Magnetization steps of spins 5/2 on a pair of 4-rings joined by one bond

All 8 sites have spin s = 5/2. H = Σ J Sᵢ·Sⱼ over 9 bonds:
J = 1 on 1–2, 1–4, 1–5, 2–3, 3–4, 5–6, 5–8, 6–7, 7–8
Bound the lowest energy E(S) of each total spin. With M the total Sᶻ, which M are provably the ground state's in H − hM?

Bounds on E(S) are rounded outwards (lower ones down, upper ones up), and the largest ε is rounded up. Gaps, steps and percentages come from the printed numbers.

The polarized state has E(20) = 9×6.25 = 56.25. A magnon Σ uᵢS⁻ᵢ lowers this by ε if εuᵢ = Σⱼ J sⱼ(uᵢ − uⱼ). Here Σⱼ J sⱼ is 7.5 on {1,5} and 5 on {2,3,4,6,7,8}, which leads to ε(ε − 5)³(ε − 10)(ε³ − 20ε² + 100ε − 125/2) = 0. The largest ε is the top root of ε³ − 20ε² + 100ε − 125/2, just under 12.2581. With each spin split into 2s spins 1/2, magnons are bosons whose hard cores and SᶻSᶻ repulsion (J > 0) only raise the energy, so E(20 − k) ≥ 56.25 − 12.2581k, and ε is the saturation field.

For S = 18, split H − 11.5M into solvable pieces, whose minima add up to a lower bound. S(A) sums the spins on the sites A, and a ⊗ b → c gives the sizes of two spins and of their sum. M′ is a piece's own M:
  S₁·S₅ − 5M′ is least at 5/2 ⊗ 5/2 → 4: 1.25 − 5×4 = −18.75
  S₂·S₃ − 5M′ is least at 5/2 ⊗ 5/2 → 4: 1.25 − 5×4 = −18.75; likewise S₃·S₄, S₆·S₇ and S₇·S₈
  S₁·S(2,4) − 6.5M′ is least at 5/2 ⊗ 5 → 11/2: −1.5 − 6.5×(11/2) = −37.25; likewise S₅·S(6,8)
The pieces' fields total 6.5 + 5 = 11.5 on 1, 2, 4, 5, 6, 8; 2×5 = 10 on 3, 7. The field missing on single spins costs at most 2×1.5×(5/2) = 7.5. The sum is −18.75 − 4×18.75 − 2×37.25 − 7.5 = −175.75, so at M = S, E(S) ≥ −175.75 + 11.5S.

A moment bound minimizes ⟨H⟩ requiring only ⟨O†O⟩ ≥ 0 for spin polynomials O of a given degree (at degree 3, scalars and vectors on connected sites), and that S² acts as S(S+1) in the moments used. From degree 2 it also uses two facts about a sector's lowest state: ⟨[H, Sᵢ·Sⱼ×Sₖ]⟩ = 0, and ⟨[O, [H, O]]⟩ ≥ 0 for O = Σ c Sᵢ·Sⱼ. At S = 18 the sizes are 10 (<0.1 s), 109 (<0.1 s) and 275 (0.2 s) moments. Certified bounds on E(S), with the pieces retuned for each S:
S | multiplets | magnons ≥ | pieces ≥ | degree 1 ≥ | degree 2 ≥ | degree 3 ≥ | trial ≤
19 | 7 | 43.991 | 43.750 | 25.491 | 43.900 | 43.991 | 43.992
18 | 28 | 31.733 | 31.250 | 14.660 | 32.410 | 32.582 | 32.591
17 | 84 | 19.475 | 20.250 | 4.499 | 21.722 | 21.960 | 21.980
16 | 210 | 7.217 | 9.250 | −5.019 | 11.780 | 12.068 | 12.099
15 | 462 | −5.041 | −0.250 | −13.915 | 2.535 | 2.857 | 2.897
14 | 916 | −17.299 | −9.750 | −22.205 | −6.053 | −5.710 | −5.662
13 | 1660 | −29.557 | −17.862 | −29.904 | −14.013 | −13.659 | −13.606
12 | 2779 | −41.815 | −25.750 | −37.020 | −21.367 | −21.009 | −20.952
11 | 4333 | −54.073 | −32.250 | −43.563 | −28.130 | −27.775 | −27.714
10 | 6328 | −66.331 | −38.750 | −49.536 | −34.314 | −33.965 | −33.904
9 | 8680 | −78.590 | −43.750 | −54.946 | −39.924 | −39.588 | −39.526
8 | 11,200 | −90.848 | −48.750 | −59.795 | −44.966 | −44.647 | −44.585
7 | 13,600 | −103.106 | −52.750 | −64.085 | −49.441 | −49.144 | −49.084
6 | 15,520 | −115.364 | −56.750 | −67.819 | −53.350 | −53.080 | −53.023
5 | 16,576 | −127.622 | −59.750 | −70.997 | −56.688 | −56.451 | −56.399
4 | 16,429 | −139.880 | −62.750 | −73.621 | −59.452 | −59.254 | −59.207
3 | 14,875 | −152.138 | −64.250 | −75.698 | −61.636 | −61.480 | −61.442
2 | 11,900 | −164.396 | −65.250 | −77.236 | −63.237 | −63.124 | −63.097
1 | 7700 | −176.654 | −65.750 | −78.249 | −64.265 | −64.193 | −64.178
0 | 2666 | −188.912 | −66.250 | −78.751 | −64.747 | −64.708 | −64.705

Relative to the spectrum's width, about 56.25 + 64.705 = 120.955, the worst gaps to the trial energies are 103% for magnons (at S = 0), 4.0% for pieces (at S = 10), 15% for degree 1 (at S = 19), 0.34% for degree 2 (at S = 11) and 0.051% for degree 3 (at S = 8).

M = S is lowest wherever its trial energy − hS is below the lower bound − hS′ of every other spin S′. That proves these steps below saturation:
  M = 0 between h = 0 and −64.193 + 64.705 = 0.512
  M = 1 between h = −64.178 + 64.708 = 0.53 and −63.124 + 64.178 = 1.054
  M = 2 between h = −63.097 + 64.193 = 1.096 and −61.48 + 63.097 = 1.617
  M = 3 between h = −61.442 + 63.124 = 1.682 and −59.254 + 61.442 = 2.188
  M = 4 between h = −59.207 + 61.48 = 2.273 and −56.451 + 59.207 = 2.756
  M = 5 between h = −56.399 + 59.254 = 2.855 and −53.08 + 56.399 = 3.319
  M = 6 between h = −53.023 + 56.451 = 3.428 and −49.144 + 53.023 = 3.879
  M = 7 between h = −49.084 + 53.08 = 3.996 and −44.647 + 49.084 = 4.437
  M = 8 between h = −44.585 + 49.144 = 4.559 and −39.588 + 44.585 = 4.997
  M = 9 between h = −39.526 + 44.647 = 5.121 and −33.965 + 39.526 = 5.561
  M = 10 between h = −33.904 + 39.588 = 5.684 and −27.775 + 33.904 = 6.129
  M = 11 between h = −27.714 + 33.965 = 6.251 and −21.009 + 27.714 = 6.705
  M = 12 between h = −20.952 + 27.775 = 6.823 and −13.659 + 20.952 = 7.293
  M = 13 between h = −13.606 + 21.009 = 7.403 and −5.71 + 13.606 = 7.896
  M = 14 between h = −5.662 + 13.659 = 7.997 and 2.857 + 5.662 = 8.519
  M = 15 between h = 2.897 + 5.71 = 8.607 and 12.068 − 2.897 = 9.171
  M = 16 between h = 12.099 − 2.857 = 9.242 and 21.96 − 12.099 = 9.861
  M = 17 between h = 21.98 − 12.068 = 9.912 and 32.582 − 21.98 = 10.602
  M = 18 between h = 32.591 − 21.96 = 10.631 and 43.991 − 32.591 = 11.4
  M = 19 between h = 43.992 − 32.582 = 11.41 and 56.25 − 43.992 = 12.258
The widest of these, at 19/20 of the full M, spans 6.9% of the saturation field. The graph is bipartite, so Lieb–Mattis gives S = 0 at h = 0 without any numerics.